Ground state of a quantum tree with eight Dirichlet ends

The wires are HI, HK, IL, BO, IO, JO of length 1; AB, BC, BD, CE, EF, EH, FG, HJ, JM, MN, CO, FO, MO, NO, NO of length 2. On each, the Hamiltonian is −d²/dx². At an end marked O, ψ = 0. At the vertices A to N, ψ is continuous and its outgoing slopes add up to zero. Bound the lowest level λ₁.

Bounds are rounded outwards (lower ones down, upper ones up), and the tabulated energies are rounded up. Gaps come from the printed bounds.

The total length is 36, and cutting AB, BD, FG, HK or IL would isolate a part from O, so rearrangement onto an interval with one free end gives λ₁ ≥ π²/5184 ≥ 0.00190.

The torsion function w solves −w″ = 1. Its vertex values, named after the vertices, obey Σ(own − neighbour's)/ℓ = Σℓ/2, summed over a vertex's wires, of lengths ℓ:

A − B = 2
−A + 5B − C − D = 7
−B + 3C − E = 6
−B + D = 2
−C + 3E − F − H = 6
−E + 3F − G = 6
−F + G = 2
−E + 6H − 2I − J − 2K = 6
−2H + 6I − 2L = 3
−H + 4J − M = 5
−2H + 2K = 1
−2I + 2L = 1
−J + 3M − N = 6
−M + 3N = 6

So (A, B, C, D, E, F, G, H, I, J, K, L, M, N) = (179, 135, 163, 179, 222, 199, 243, 172, 108, 96, 183, 119, 102, 78)/22.

wire | ℓ | w, with x from the first end | maximum | ∫w | ∫w²
AB | 2 | 179/22 − x²/2 | 179/22 at A | 493/33 | 112.3
BC | 2 | 135/22 + 18x/11 − x²/2 | 7.475 at x = 18/11 | 469/33 | 101.3
BD | 2 | 135/22 + 2x − x²/2 | 179/22 at D | 493/33 | 112.3
CE | 2 | 163/22 + 103x/44 − x²/2 | 111/11 at E | 109/6 | 166.3
EF | 2 | 111/11 + 21x/44 − x²/2 | 10.20 at x = 21/44 | 19.80 | 196.3
EH | 2 | 111/11 − 3x/22 − x²/2 | 111/11 at E | 613/33 | 173.4
FG | 2 | 199/22 + 2x − x²/2 | 243/22 at G | 685/33 | 216.1
HI | 1 | 86/11 − 53x/22 − x²/2 | 86/11 at H | 6.45 | 42.3
HJ | 2 | 86/11 − 8x/11 − x²/2 | 86/11 at H | 424/33 | 84.6
HK | 1 | 86/11 + x − x²/2 | 183/22 at K | 269/33 | 66.5
IL | 1 | 54/11 + x − x²/2 | 119/22 at L | 173/33 | 27.5
JM | 2 | 48/11 + 25x/22 − x²/2 | 5.009 at x = 25/22 | 29/3 | 46.8
MN | 2 | 51/11 + 5x/11 − x²/2 | 4.740 at x = 5/11 | 292/33 | 39.4
BO | 1 | 135/22 − 62x/11 − x²/2 | 135/22 at B | 104/33 | 13.1
CO | 2 | 163/22 − 119x/44 − x²/2 | 163/22 at C | 8.08 | 41.8
FO | 2 | 199/22 − 155x/44 − x²/2 | 199/22 at F | 9.71 | 60.8
IO | 1 | 54/11 − 97x/22 − x²/2 | 54/11 at I | 2.54 | 8.5
JO | 1 | 48/11 − 85x/22 − x²/2 | 48/11 at J | 2.27 | 6.7
MO | 2 | 51/11 − 29x/22 − x²/2 | 51/11 at M | 175/33 | 17.7
NO | 2 | 39/11 − 17x/22 − x²/2 | 39/11 at N | 139/33 | 11.0
NO | 2 | 39/11 − 17x/22 − x²/2 | 39/11 at N | 139/33 | 11.0

For a positive function, the least value of −w″/w is a lower bound (Barta), so λ₁ ≥ 1/max w ≥ 0.09053. As a trial state, w gives λ₁ ≤ ∫w/∫w² ≈ 212.1/1556, at most 0.1364.

Grounding one more vertex (ψ = 0 there) gives a lowest level of at most λ₂. The new torsion function peaks at 10.84 for A, 10.48 for B, 9.309 for C, 10.84 for D, 55/8 for E, 7.636 for F, 8.288 for G, 313/34 for H, 10.34 for I, 10.64 for J, 10.13 for K, 10.72 for L, 10.93 for M and 11.01 for N. With E grounded it has A = 55/8, B = 39/8, C = 29/8, D = 55/8, F = 4, G = 6, H = 325/79, I = 483/158, J = 264/79, K = 729/158, L = 281/79, M = 336/79, N = 270/79 and peaks at A and at D, so Barta gives λ₂ ≥ 0.145.

With more digits, the energy of w is 212.06818/1555.6481 ≈ 0.13632143, and its variance is 36/1555.6481 − 0.13632143² ≈ 0.0045579. Temple's bound is 0.13632143 − 0.0045579/(0.145 − 0.13632143), which leaves nothing. Each further step solves −v″ = w and replaces w by v. The table gives its energy and variance, and Temple's bound both with λ₂ ≥ 0.145 and with λ₂ ≥ 0.193, which an exact count of levels proves.

step | upper | variance | lower, with 0.145 | with 0.193 | smaller gap/upper | time so far
1 | 0.13633 | 0.0045579 | no bound | 0.0559 | 59% | <1 ms
2 | 0.1268 | 0.000352 | 0.1074 | 0.1214 | 4.3% | 4 ms
3 | 0.12493 | 7.3×10⁻⁵ | 0.1212 | 0.1238 | 0.90% | 8 ms
4 | 0.124501 | 1.75×10⁻⁵ | 0.12364 | 0.12424 | 0.21% | 10 ms

With the bound on λ₂ at 1.55 times the last energy, this converges slowly. On a wire of length ℓ, a solution of energy k² is fixed by its end values, which allows an exact count. The number of levels below k² is Σ⌊kℓ/π⌋ plus the number of negative Gaussian pivots of the vertex matrix with diagonal Σ cot kℓ and off-diagonals −1/sin kℓ.

Here every kℓ is below π, so only the pivots count.

k | pivots, A to N | count
0.3526 | 1.17, 4.22, 2.96, 0.503, 2.55, 2.59, 0.256, 5.30, 6.57, 4.51, 0.514, 0.220, 0.703, 0.139 | 0
0.3527 | 1.17, 4.21, 2.96, 0.502, 2.55, 2.59, 0.255, 5.30, 6.57, 4.51, 0.510, 0.207, 0.527, −0.987 | 1

The count alone gives 0.124326 ≤ λ₁ ≤ 0.124398.